Moment hierarchy for the transverse-field Ising ferromagnet on the square-octagon lattice, J = (−0.3, −1), h = 1.5

Spins 1/2 with Pauli matrices X, Y, Z sit on the infinite square-octagon lattice (4.8²). Its 2D cell has four sites (A1 to A4), and A4(0,−1) is A4 shifted by (0,−1) cells. Each cell's six bonds form two symmetry classes:
class 1, J₁ = −0.3: A1–A2, A1–A3, A2–A4, A3–A4 (making squares)
class 2, J₂ = −1: A1–A4(0,−1), A2–A3(1,0) (making dimers)
H = Σ J ZᵢZⱼ − h Σ Xᵢ counts each bond once, with h = 1.5. Bound the ground-state energy per site, e.

Bounds and proved ranges are rounded outwards (lower ends down, upper ends up), and a tiny safety margin can shift even round values. Gaps and percentages come from the printed numbers.

Let z₁, z₂ be the means of ⟨ZZ⟩ over each class and x that of ⟨X⟩ over the sites. Then e = −0.3 z₁ − 0.5 z₂ − 1.5 x. A site's X term anticommutes with its half of its bonds, of norm 0.8. Their squares add, so e ≥ −√(1.5² + 0.8²) ≥ −1.7000.

Any state bounds e from above. These repeat a unit along the given cell vectors, perhaps with commuting or disjoint gates on top, so that interval arithmetic can evaluate them on the infinite lattice.
optimized unit | repeated by | e ≤
four unentangled spins | (1,0) (0,1) | −1.5031
four spins with 6 commuting gates exp(−iθSᶻSᶻ), one a bond, in local axes | (1,0) (0,1) | −1.5938
one 16-site cluster | (2,0) (1,−2) | −1.5917
one 16-site cluster joined by two 4-site gates | (2,0) (1,−2) | −1.5968

The matrix ⟨P†Q⟩ over any list of operators is positive semidefinite in every state. A ground state averaged over symmetries keeps its energy, so entries can be equated under translations and 8 point operations, and many vanish or coincide by spin symmetries and time reversal. Optimizing over the remaining entries, or moments, is a semidefinite program, whose dual certificate is verified in interval arithmetic. The list is centred on A1, with 1 included, and reach is the sum of an operator's sites' distances from the centre, in bonds. For example, with A1, A2, A4(0,−1), A3 as sites 0 to 3, the matrix's real part includes
P \ Q | Z₀ | Z₁ | Z₂ | Z₃ | iY₀
Z₀ | 1 | z₁ | z₂ | z₁ | x
Z₁ | z₁ | 1 | ⟨Z₁Z₂⟩ | ⟨Z₁Z₃⟩ | 0
Z₂ | z₂ | ⟨Z₁Z₂⟩ | 1 | ⟨Z₁Z₂⟩ | 0
Z₃ | z₁ | ⟨Z₁Z₃⟩ | ⟨Z₁Z₂⟩ | 1 | 0
iY₀ | x | 0 | 0 | 0 | 1

rung | operators added (how many) | moments | e ≥ | relative gap to −1.5968 | uncertified z₁, z₂, x | seconds
1 | X, Y, Z to reach 1 (12); H's own bond strings to reach 1 (3) | 16 | −1.6213 | 1.5% | 0.27, 0.39, 0.90 | <0.1
2 | X, Y, Z to reach 3 (51); H's own bond strings to reach 5 (18) | 135 | −1.6010 | 0.26% | 0.14, 0.34, 0.93 | <0.1
3 | other Pauli strings on bonds to reach 3 (72) | 468 | −1.5987 | 0.12% | 0.12, 0.33, 0.93 | 0.1
4 | products of spins two steps apart to reach 2 (72) | 949 | −1.5987 | 0.12% | 0.12, 0.33, 0.93 | 0.4
5 | three-spin products to reach 2 (81) | 1277 | −1.5986 | 0.11% | 0.12, 0.33, 0.93 | 0.9
6 | X, Y, Z to reach 8 (291); H's own bond strings to reach 7 (33); other Pauli strings on bonds to reach 5 (144) | 6973 | −1.5983 | 0.094% | 0.12, 0.32, 0.93 | 68
Three-spin products live on connected triples.

Starting from rung 5's −1.5986, each group of operators is either dropped or extended by one shell, and the extensions' gains were used to choose rung 6:
operators | e ≥ if dropped | next reach (how many) | moments | e ≥ if extended
X, Y, Z | −1.6002 | 4 (84) | 1867 | −1.5984
H's own bond strings | −1.5986 | 7 (33) | 1578 | −1.5986
other Pauli strings on bonds | −1.5987 | 5 (144) | 2371 | −1.5986
products of spins two steps apart | −1.5987 | 4 (180) | 2763 | −1.5986
three-spin products | −1.5987 | 3 (243) | 1882 | −1.5986
Dropping X, Y, Z costs most, 0.0016 or 89% of that rung's gap. Of the extensions that were run, that of X, Y, Z gains most, 0.0002 or 11% of that rung's gap.

Rung 6 raises the −1.7000 found by hand to −1.5983, with a separate certificate that isn't printed. So −1.5983 ≤ e ≤ −1.5968. Quantum Monte Carlo on 1024 sites at temperature 1/10 gives an uncertified −1.5978 ± 0.0004. Minimizing and maximizing a mean under rung 5 and e ≤ −1.5968 bounds it too.
symmetry-averaged mean | rung 6, uncertified | best trial state | proved range
z₁ | 0.117 | 0.107 | 0.081 to 0.166
z₂ | 0.324 | 0.319 | 0.279 to 0.373
x | 0.934 | 0.937 | 0.912 to 0.950
ZZ on A1–A4 (2 steps) | 0.040 | not run | −0.011 to 0.108
ZZ on A1–A2(−1,0) (2 steps) | 0.057 | not run | 0.028 to 0.106
ZZ on A1–A1(1,0) (3 steps) | 0.015 | not run | −0.031 to 0.089
ZZ on A1–A1(0,1) (3 steps) | 0.021 | not run | not run
ZZ on A1–A4(1,−1) (4 steps) | 0.013 | not run | not run

At other values of h, rung 5 and a state with commuting gates, its repeating unit and angles chosen afresh for each row, give these bounds, beside the rung's uncertified means:
h | e ≥ | e ≤ | relative gap | z₁ | z₂ | x | ZZ on A1–A4
0 | −0.8001 | −0.7999 | 0.025% | 1.00 | 1.00 | 0.00 | 1.00
0.5 | −0.8808 | −0.8801 | 0.080% | 0.88 | 0.90 | 0.33 | 0.88
1 | −1.1569 | −1.1438 | 1.1% | 0.36 | 0.54 | 0.78 | 0.30
2 | −2.0738 | −2.0717 | 0.10% | 0.08 | 0.25 | 0.96 | 0.02
2.5 | −2.5590 | −2.5579 | 0.043% | 0.06 | 0.20 | 0.98 | 0.01
3.5 | −3.5422 | −3.5417 | 0.014% | 0.04 | 0.14 | 0.99 | 0.01